Weighted clusters for the transverse-field Ising antiferromagnet on the ruby lattice, J = (1, 1), h = 0.8

Spins 1/2 with Pauli matrices X, Y, Z sit on the infinite ruby lattice (3.4.6.4). Its 2D cell has six sites (A1 to A6), and A4(0,1) is A4 shifted by (0,1) cells. Each cell's twelve bonds form two symmetry classes:
class 1, J₁ = 1: A1–A3, A1–A6, A2–A4, A2–A5, A3–A6, A4–A5 (making triangles)
class 2, J₂ = 1: A1–A2, A1–A4(0,1), A2–A3(−1,0), A3–A5(0,1), A4–A6(−1,0), A5–A6 (making hexagons)
H = Σ J ZᵢZⱼ − h Σ Xᵢ counts each bond once, with h = 0.8. Bound the ground-state energy per site, e.

Bounds are rounded outwards (lower ones down, upper ones up), and a tiny safety margin can shift even round values. Unless stated otherwise, gaps and percentages come from the printed numbers.

Let z₁, z₂ be the means of ⟨ZZ⟩ over each class and x that of ⟨X⟩ over the sites. Then e = z₁ + z₂ − 0.8 x. A site's X term anticommutes with its half of its bonds, of norm 2. Their squares add, so e ≥ −√(0.8² + 2²) ≥ −2.1541.

Any state bounds e from above. These repeat a unit along the given cell vectors, perhaps with commuting or disjoint gates on top, so that interval arithmetic can evaluate them on the infinite lattice.
optimized unit | repeated by | e ≤
18 unentangled spins | (1,1) (1,−2) | −1.4654
twelve spins with 24 commuting gates exp(−iθSᶻSᶻ), one a bond, in local axes | (1,0) (1,−2) | −1.4677
one 16-site and one 8-site cluster | (2,−2) (1,1) | −1.4676
one 16-site and one 8-site cluster joined by five 4-site and one 3-site gate | (2,−2) (1,1) | −1.4694

For Anderson's cluster bound, spread one cell's total couplings, 6 for z₁, 6 for z₂ and −4.8 for x, over the matching terms in a cluster, to make an operator W. Averaged over its symmetry copies, ⟨W⟩ = 6e in the ground state, so e ≥ λ/6 for its lowest eigenvalue λ. The weights can be tuned, and other terms added with weights that cancel over equivalent places, since neither changes that average. These are five of 35 clusters tried with tuned weights, each the best trade-off of bound and simplicity in its size range, except III, picked as a weaker contrast:
I, A1 with its four neighbours: A1, A3, A6, A2, A4(0,1)
II, A1 with its four neighbours and three further sites: A1, A2, A4(0,1), A3(−1,0), A6(−1,1), A5(−1,1), A3, A6
III, a square with four of its six neighbours: A1, A2, A5, A6, A3(−1,0), A3(0,−1), A4(1,0), A4(0,1)
IV, a class-2 bond with its six neighbours and two further sites: A1, A2, A5, A6, A3, A4, A3(−1,0), A4(0,1), A5(−1,1), A6(−1,1)
V, a class-1 triangle with its six neighbours and three further sites: A1, A3, A6, A2, A5, A2(1,0), A4(1,0), A4(0,1), A5(0,1), A4, A2(0,1), A5(1,0)

The table has certified lower bounds on e, with the number of free weights in brackets. The gap is from a row's best bound to the best trial state's energy, relative to that energy's magnitude, 1.4694.
cluster | sites | bonds by class | equal weights | tuned weights | added pair terms | added three-site terms | gap | seconds
I | 5 | 3+2 | −1.6479 | −1.5139 (3) | −1.5116 (5) | −1.5055 (7) | 2.5% | 0.1
II | 8 | 3+6 | −1.5696 | −1.4926 (7) | −1.4866 (25) | −1.4784 (88) | 0.61% | 2
III | 8 | 2+6 | −2.1361 | −2.0807 (2) | −2.0807 (4) | −2.0806 (6) | 42% | 0.3
IV | 10 | 6+7 | −1.5844 | −1.4901 (10) | −1.4823 (49) | not run | 0.88% | 3
V | 12 | 12+6 | −1.5782 | −1.4941 (4) | −1.4937 (11) | not run | 1.7% | 4
On II, tuned weights close 77% of the gap from −1.5696, added pair terms 6.0% and added three-site terms 8.2%. The 5 sites of I beat the 8 of III by 0.5751.

Number the sites of II from 1 to 8. Each row's terms share its weight evenly.
for | terms | equal weight | mean in a ground state of that W | tuned weight
z₁ | 1–7, 1–8 | 4 | −0.442 | 4.1
z₁ | 7–8 | 2 | −0.089 | 1.9
z₂ | 1–2, 1–3 | 2 | −0.920 | 4.21
z₂ | 2–4, 3–5 | 2 | −0.901 | 1.59
z₂ | 4–6, 5–6 | 2 | −0.899 | 0.2
x | 1 | −0.6 | 0.225 | −2.02
x | 2, 3 | −1.2 | 0.318 | −2.11
x | 4, 5 | −1.2 | 0.324 | −0.62
x | 6 | −0.6 | 0.325 | −0.05
x | 7, 8 | −1.2 | 0.776 | 0
Equal weights let x be 0.225 on site 1 but 0.776 on the equivalent site 7. Tuning gives these two terms the weights −2.0 and 0, and both means become 0.426 in a mixture of the tuned W's lowest states. With these rounded weights, interval Cholesky factorization proves W ≥ −8.9596, so e ≥ −1.4933. The table's −1.4926 comes from a separate certificate, with the weights tuned to seven decimals.

That optimum still tells apart operators that the lattice makes equivalent. Added terms equalize the sets (a) and (b) in turn, each the best of up to four tried, using four of the 18 further free weights.
set | added terms | mean just before its turn | weight
(a) | Z₁Z₆ | −0.785 | 0.535
(a) | Z₂Z₅, Z₃Z₄ | −0.804 | −0.535
(b) | Y₁Y₄, Y₁Y₅ | −0.015 | 0.16
(b) | Y₂Y₃ | −0.039 | −0.095
(b) | Y₂Y₆, Y₃Y₆ | −0.030 | −0.045
(b) | Y₄Y₅ | −0.060 | −0.02
The ten earlier weights are now 4.107, 1.893, 4.777, 1.221, 0.002, −2.5, −1.926, −0.19, −0.184, 0. With this rounding, W ≥ −8.9490, so e ≥ −1.4915, a gain of 0.0018. With unrounded weights, the two steps bring 68% and 32% of the gain. The table's −1.4866 comes from a separate certificate, with all 25 free weights tuned to seven decimals.

The best lower bound is the table's entry for II with added three-site terms, whose certificate isn't printed. So −1.4784 ≤ e ≤ −1.4694, which is 0.0040 to 0.0130 below the unentangled state's −1.4654. Diagonalizing 12 sites with periods (1,0) (1,−2) gives an uncertified −1.4679, which the upper bound rules out for the infinite lattice.
uncertified mean | optimum of cluster II | best trial state | difference × coefficient in e
z₁ | −0.3200 | −0.3185 | 0.0015
z₂ | −0.8390 | −0.8735 | −0.0345
x | 0.3992 | 0.3468 | 0.0419
The last column adds up to 0.0089, which differs from cluster II's gap of 0.0090 owing to rounding.

Retuning cluster IV, without added terms, at other values of h gives these bounds, beside its uncertified means:
h | e ≥ | z₁ | z₂ | x
0.2 | −1.3426 | −0.33 | −0.99 | 0.09
0.4 | −1.3707 | −0.33 | −0.96 | 0.19
0.6 | −1.4190 | −0.33 | −0.91 | 0.30
1 | −1.5851 | −0.32 | −0.74 | 0.53
1.2 | −1.6999 | −0.31 | −0.65 | 0.62
1.6 | −1.9743 | −0.27 | −0.51 | 0.75
Used as a trial state at another h, the original ground state has energy e + (−x)(h − 0.8), which can't be below that row's bound. Since e ≤ −1.4694, h = 1.2 gives x ≤ (−1.6999 + 1.4694)/(−0.4) ≤ 0.577 and h = 0.6 gives x ≥ (−1.4190 + 1.4694)/0.2 ≥ 0.252.